Sums of squares for a spin-½ chain with ZZZ, XX and ZZ terms

Each site n ∈ ℤ has a spin ½, with Pauli matrices Xₙ, Yₙ, Zₙ, and

H = Σₙ [ZₙZₙ₊₁Zₙ₊₂ − 0.75 XₙXₙ₊₁ − 2 ZₙZₙ₊₁].

Bound the ground-state energy per site, e, by writing H as a constant plus squares.

Bounds are rounded outwards (lower ones down, upper ones up), but values after ≈ are rounded to the nearest. Gaps come from the printed numbers.

Term by term, e ≥ −3.75. Anticommuting terms do better: (−0.75X₁X₂ − 2Z₂Z₃)² = 4.5625, which leaves Z₁Z₂Z₃, so e ≥ −√4.5625 − 1 ≥ −3.137.

A square A†A has a nonnegative mean, and a Pauli string's lies in [−1, 1]. Write ≃ for equality once summed over translates.
A = 9 + 2Z₃ − 5Z₂Z₃ − 2X₃X₄ + 2Z₁Z₂Z₃ has A†A = 118 − 20Z₁ − 20Z₂ + 36Z₃ + 8Z₁Z₂ − 90Z₂Z₃ − 36X₃X₄ + 36Z₁Z₂Z₃ ≃ 118 − 4Z₁ − 36X₁X₂ − 82Z₁Z₂ + 36Z₁Z₂Z₃.
The summand of H is then ≃ (1/48) A†A − 59/24 + (1/12) Z₁ − (7/24) Z₁Z₂ + (1/4) Z₁Z₂Z₃, so e ≥ −59/24 − 1/12 − 7/24 − 1/4 = −37/12 ≈ −3.0833.

A better choice:
B = 9X₂X₃ − 9iY₂X₃ − X₁X₃ + Z₂Z₃Z₄ has B†B = 164 + 162Z₂ − 18X₁X₂ − 18Y₂Y₃Z₄ ≃ 164 + 162Z₁ − 18X₁X₂ − 18Y₁Y₂Z₃.
C = 7X₁X₂ − 7iY₁X₂ − X₃X₄ + Z₁Z₂Z₃ has C†C = 100 + 98Z₁ − 14Y₁Y₂Z₃ − 14X₁X₂X₃X₄.
D = 12 − X₁X₂ − 8Z₂Z₃ − 2X₃X₄ + 4Z₁Z₂Z₃ has D†D = 229 − 64Z₁ − 24X₁X₂ − 192Z₂Z₃ − 48X₃X₄ + 8Y₁Y₂Z₃ + 96Z₁Z₂Z₃ + 4X₁X₂X₃X₄ ≃ 229 − 64Z₁ − 72X₁X₂ − 192Z₁Z₂ + 8Y₁Y₂Z₃ + 96Z₁Z₂Z₃ + 4X₁X₂X₃X₄.
The summand of H is then ≃ 0.00219 B†B + 0.0028 C†C + 0.00987 D†D − 2.89939 + 0.0025 Z₁ + 0.00006 X₁X₂ − 0.10496 Z₁Z₂ − 0.00034 Y₁Y₂Z₃ + 0.05248 Z₁Z₂Z₃ − 0.00028 X₁X₂X₃X₄, so e ≥ −3.06001, after subtracting the sizes of the leftover strings.

Matrix-product states of bond dimension χ give e ≤ −3.046874 (χ = 2), −3.046947 (χ = 4) and −3.046948 (χ = 8 to 32). From its unrounded means, the best has ⟨B†B⟩ = 0.083, ⟨C†C⟩ = 1.55 and ⟨D†D⟩ = 0.55. With their weights these contribute 0.0002 + 0.0043 + 0.0054 = 0.0099 to its excess of about 0.0131 over −3.06001, and the leftover strings the rest. The best product state found has −3.000000, which puts the correlation energy at about 0.046948. Gaps to −3.046948 below are fractions of that.

A semidefinite program finds the best squares built from all strings, of limited length, in a window of sites, with leftover terms of H bounded by their size:

most factors | most sites spanned | window | strings | e ≥ | gap | time
1 | 1 | 4 | 13 | −3.75 | 15× | 0.02 s
1 | 1 | 12 | 37 | −3.75 | 15× | 0.03 s
2 | 2 | 4 | 40 | −3.0489 | 4.2% | 0.03 s
2 | 2 | 10 | 112 | −3.04731 | 0.77% | 0.1 s
2 | 3 | 6 | 100 | −3.047016 | 0.14% | 0.1 s
3 | 3 | 4 | 112 | −3.0481 | 2.5% | 0.08 s
3 | 3 | 6 | 208 | −3.046990 | 0.089% | 0.7 s
2 | 3 | 10 | 184 | −3.046987 | 0.083% | 0.6 s
3 | 3 | 8 | 304 | −3.046951 | 0.0064% | 4 s

So −3.046951 ≤ e ≤ −3.046948. The lower bound comes from the row (3, 3, 8), by a separate certificate that is not printed. The row (2, 3, 10) falls from −3.046987 to −3.047003 when the squares may not use Xₙ anywhere, −3.047003 without Yₙ, −3.046998 without ZₙXₙ₊₁ and −3.046998 without XₙZₙ₊₁. Dropping Zₙ, ZₙYₙ₊₁, YₙZₙ₊₁ or the identity alone costs at most 0.000011. Other strings, which it uses no more than these, were not tested.

uncertified mean | best row's optimum | trial state
ZₙZₙ₊₁Zₙ₊₂ | −0.984 | −0.984
XₙXₙ₊₁ | 0.125 | 0.125
ZₙZₙ₊₁ | 0.984 | 0.984
Zₙ | −0.984 | −0.984
YₙYₙ₊₁Zₙ₊₂ | 0.123 | 0.123
XₙXₙ₊₁Xₙ₊₂Xₙ₊₃ | 0.020 | 0.020